Pairing of 14 active electrons in shells of a circular disc: quasi-spin bounds

Above nine frozen levels, the model keeps five levels at ε = 0, 1.8, 2.2, 2.6, 4.5 (in model units), with room for 2, 2, 2, 2, 2 time-reversed pairs. Of the 14 electrons, one in level 4 and one in level 5 stay unpaired (seniority 2), and their fixed energy 7.1 is left out. With p_j pairs in level j, and S₊ = Σ S_j₊ creating a pair in any state,
H = 3.6 p₂ + 4.4 p₃ + 5.2 p₄ + 9 p₅ − G S₊S₋, G = 1.5.
Bound the lowest energy E in this sector.

Bounds are rounded outwards (lower ones down, upper ones up), and the terms that go into them to the safe side. Gaps come from the printed numbers, unless stated otherwise.

Blocking leaves Ω = 2, 2, 2, 1, 1 places for 6 pairs. The levels are quasi-spins 1, 1, 1, 1/2, 1/2, with S_j₊S_j₋ = p_j(Ω_j − p_j + 1). The Fermi sea p = (2, 2, 2, 0, 0) gives E ≤ 16 − 1.5·(2·1 + 2·1 + 2·1) = 7. The total quasi-spin is ≤ 4, so its Casimir gives S₊S₋ ≤ 6·3 = 18 and E ≥ 16 − 1.5·18 = −11. The state φ that attains 18 fills each level to 3/4, and has energy (3/4)·30.2 − 27 ≤ −4.35.

Cauchy–Schwarz. Here the hole ordering S₊S₋ = S₋S₊ + 4 does better. With weights w = 0.182, 0.234, 0.249, 0.133, 0.202 of sum 1, S₋S₊ ≤ Σ S_j₋S_j₊/w_j, so H ≥ Σ f_j(p_j) − 6 with convex f_j:
f₁ = −(1.5/0.182)(p + 1)(2 − p), increments 0, 16.48
f₂ = 3.6 p − (1.5/0.234)(p + 1)(2 − p), increments 3.60, 16.42
f₃ = 4.4 p − (1.5/0.249)(p + 1)(2 − p), increments 4.40, 16.45
f₄ = 5.2 p − (1.5/0.133)(p + 1)(1 − p), increments 16.48
f₅ = 9 p − (1.5/0.202)(p + 1)(1 − p), increments 16.43
The 6 smallest increments end at 16.45 (next: 16.48) and give p = (1, 2, 2, 0, 1), so E ≥ −16.484 + 7.2 + 8.8 − 11.279 + 9 − 6 ≥ −8.77.

Two-level pieces. Write H as a sum of four pieces, each with one step of the spectrum and a share of G, so that E is at least the sum of their minima. With q pairs above level k, a piece is tridiagonal in q, for two quasi-spins that Perron–Frobenius makes maximal.
k | piece | quasi-spins | q | lowest ≥
1 | 3.6 q − 0.465 S₊S₋ | 1, 3 | 4 to 6 | 7.050
2 | 0.8 q − 0.165 S₊S₋ | 2, 2 | 2 to 4 | −0.770
3 | 0.8 q − 0.18 S₊S₋ | 3, 1 | 0 to 2 | −2.208
4 | 3.8 q − 0.69 S₊S₋ | 7/2, 1/2 | 0 to 1 | −10.207
Piece 1 has diagonal (7.89, 12.42, 18.81) and off-diagonal −0.465·(√20, √12). Shifted by −7.050, its pivots are 0.840, 0.222, 0.061 > 0.
Piece 2 has diagonal (−0.05, 0.42, 1.55) and off-diagonal −0.165·(√24, √24). Shifted by 0.770, its pivots are 0.720, 0.283, 0.0071 > 0.
Piece 4 has diagonal (−8.28, −7.24) and off-diagonal −0.69·(√12). Shifted by 10.207, its pivots are 1.93, 0.0022 > 0.
Summing all four, E ≥ −6.14.

Schur complement. The state φ draws 6 of 8 places without replacement, so its energy variance is (6·2/7)·[172.68/8 − (30.2/8)²] ≤ 12.574. Orthogonal to φ the quasi-spin is ≤ 3, so S₊S₋ ≤ 5·2 and H ≥ 16 − 1.5·10 = 1. The lower root of (−4.35 − E)(1 − E) = 12.574 gives E ≥ −6.12.

Barta. No off-diagonal element of H is positive, so E is at least the least local energy Hψ/ψ of any ψ > 0. With the amplitude Π x_j^p_j on each placement of the 6 pairs, Hψ/ψ = Σ 2ε_j p_j − G[6 + (Σ p_j/x_j)(Σ (Ω_j − p_j) x_j)]. For x = 1, 0.78, 0.731, 0.676, 0.469, the five lowest of the 13 fillings p and the highest are
(2, 2, 1, 1, 0): 16.8 − 1.5·(6 + 7.4114·1.2) ≥ −5.541
(2, 2, 2, 0, 0): 16 − 1.5·(6 + 7.3001·1.145) ≥ −5.538
(0, 2, 2, 1, 1): 30.2 − 1.5·(6 + 8.9116·2) ≥ −5.535
(2, 0, 2, 1, 1): 23 − 1.5·(6 + 8.3475·1.56) ≥ −5.534
(2, 2, 0, 1, 1): 21.4 − 1.5·(6 + 8.1756·1.462) ≥ −5.530
(1, 2, 2, 1, 0): 21.2 − 1.5·(6 + 7.7794·1.469) ≥ −4.942
So E ≥ −5.541.

The projected BCS state (S₁₊ + 0.77 S₂₊ + 0.72 S₃₊ + 0.67 S₄₊ + 0.46 S₅₊)⁶|blocked⟩/6! has a squared norm of about 0.985, the t⁶ coefficient of (1 + t)² (1 + 0.5929 t)² (1 + 0.5184 t)² (1 + 0.4489 t) (1 + 0.2116 t). It has ⟨p⟩ ≈ 1.72, 1.55, 1.50, 0.717, 0.507 and, from unrounded values, Σ 2ε_j⟨p_j⟩ ≤ 20.47773 and ⟨S₊S₋⟩ ≥ 17.266205, so E ≤ 20.47773 − 1.5·17.266205 ≤ −5.4215. Barta's least and greatest local energies Hψ/ψ for a converged ψ > 0 (13 components, 10 ms) give −5.4228 ≤ E ≤ −5.4227, with ⟨p⟩ ≈ 1.72, 1.55, 1.50, 0.715, 0.513. That upper bound is a gain of 12.4227 on the sea, of which this projected state misses 0.0097%.

The column G = 1.5 gives the gap from each lower bound above to −5.4227, as a share of that gain. The other two use their own gains, and retuned, unrounded bounds.
method | G = 0.375 | G = 1.5 | G = 6 | time
Casimir | 244% | 45% | 9.7% | <1 ms
Cauchy–Schwarz | 113% | 27% | 18% | 30 ms
two-level pieces | 65% | 5.8% | 0.30% | 60 ms
Schur | 180% | 5.6% | 0.057% | <1 ms
Barta | 13% | 0.95% | 0.049% | 20 ms